Twelve bosons on Haldane's sphere at 2l = 12 with V₀ repulsion

N = 12 bosons share the 13 orbitals of one Landau level on a sphere, a finite shell with l = 6. That is the value 2l = (4/3) N − 4 of Jain's ν = 3/4 state. With n_m the number of pairs of angular momentum 2l − m (m even), and Haldane's pseudopotentials V_m as coefficients,
H = n₀.
Bound the ground-state energy E.

Bounds are rounded outwards (lower ones down, upper ones up), and the certificate's constant down. Gaps come from the printed numbers.

The 7 numbers n_m ≥ 0 sum to 66. Spread evenly over the pair states they give 18.13, the mean energy of all 2,704,156 states. The occupations 2003000050002 of the L_z orbitals give E ≤ 9.98. An unrestricted condensate (60 ms) gives E ≤ 11.39. The best vector in 61,108 occupation states (4 s) gives E ≤ 5.83. Gaps to the best upper bound are given as shares of the 12.30 gained below that mean.

Minimizing ⟨H⟩ over mean n_m, under conditions that every state obeys, bounds E from below. The rank-k density multipole has the square G_k = 12 + 2 Σ R_k(m) n_m ≥ 0, where the 6j symbol in R_k(m) = 13(−1)^m{6 6 12−m; 6 6 k} makes it a polynomial in x = (12 − m)(13 − m)/84 − 1: R₁ = x, R₂ = (84 x² + x − 28)/55.
The G_k with k ≤ 2 leave the bound at the trivial 0.
With G₁, …, G₃ alone, the minimum 3.06 has n₀ ≈ 3.067, n₂ ≈ 33.41, n₆ ≈ 13.47 and n₈ = 273/17, where R₃ ≈ 0.393, −0.429, 0.455, 0.062 and G₁ = G₂ = G₃ = 0. Dually, with rounded multipliers, every V_m ≥ 0.1625 + 0.4735 R₁ + 0.4923 R₂ + 0.3109 R₃, and Σ R_k n_m ≥ −6, so E ≥ 66·0.1625 − 6·1.2767 ≥ 3.06.
With G₁, …, G₄ alone, the minimum 3.41 has n₀ ≈ 3.41, n₂ ≈ 32.16, n₆ ≈ 18.85, n₈ = 756/85 and n₁₂ = 174/65, where R₄ ≈ 0.208, −0.034, −0.267, −0.367, 1.000 and G₁ = G₂ = G₃ = G₄ = 0. Dually, again with rounded multipliers, every V_m ≥ 0.1724 + 0.4436 R₁ + 0.4909 R₂ + 0.3070 R₃ + 0.0871 R₄, so E ≥ 66·0.1724 − 6·1.3286 ≥ 3.40.
Each row gives the bound, and the multipole that its minimum violates most, both from unrounded n_m.
conditions | E ≥ | gap | worst multipole | time
G_k, k ≤ 2 | 0.00 | 47% | G₃ = −41 | <1 ms
G_k, k ≤ 3 | 3.06 | 23% | G₄ = −8.0 | <1 ms
G_k, k ≤ 4 | 3.41 | 20% | all ≥ 0 | <1 ms

A rounded certificate for the full linear program subtracts
0.222 G₁ + 0.245 G₂ + 0.153 G₃ + 0.044 G₄
from H, leaving the constant −7.9680 and pair energies ≥ 0.1716. So E ≥ 66·0.1716 − 7.9680 ≥ 3.35. The best trial state's excess of 2.48 over that sits, by unrounded values, in G₃ (30%), G₂ (28%), G₄ (25%) and n₄ (15%), with the other 2% in smaller terms. The unrounded certificate, which isn't printed, proves the stronger 3.41.

In all, 3.41 ≤ E ≤ 5.83, with the lower bound from the unrounded certificate.

The mean n_m at each optimum, and the structure factor from all the unrounded n_m (uncertified):
m | x | spread evenly | linear program | best trial
0 | 0.86 | 18.13 | 3.41 | 5.82
2 | 0.31 | 15.23 | 32.16 | 24.54
4 | −0.14 | 12.33 | 0 | 9.35
6 | −0.50 | 9.43 | 18.85 | 14.72
8 | −0.76 | 6.53 | 8.89 | 5.94
10 | −0.93 | 3.63 | 0 | 3.63
12 | −1.00 | 0.73 | 2.68 | 1.99
G_k/12 for k = 1, …, 12, linear program: 0, 0, 0, 0, 2.51, 4.42, 1.70, 1.59, 0.76, 2.72, 1.92, 1.86.
Best trial: 0.00, 0.24, 0.41, 1.14, 1.80, 3.08, 1.88, 1.67, 1.66, 2.31, 1.70, 2.01.

With the same H and other fluxes:
2l | E ≥ | E ≤
10 | 5.72 | 7.61
11 | 4.39 | 6.93
12 | 3.41 | 5.83
13 | 2.55 | 5.20
The cusp E(11) + E(13) − 2E(12) lies between −4.72 and 5.31, which leaves its sign open.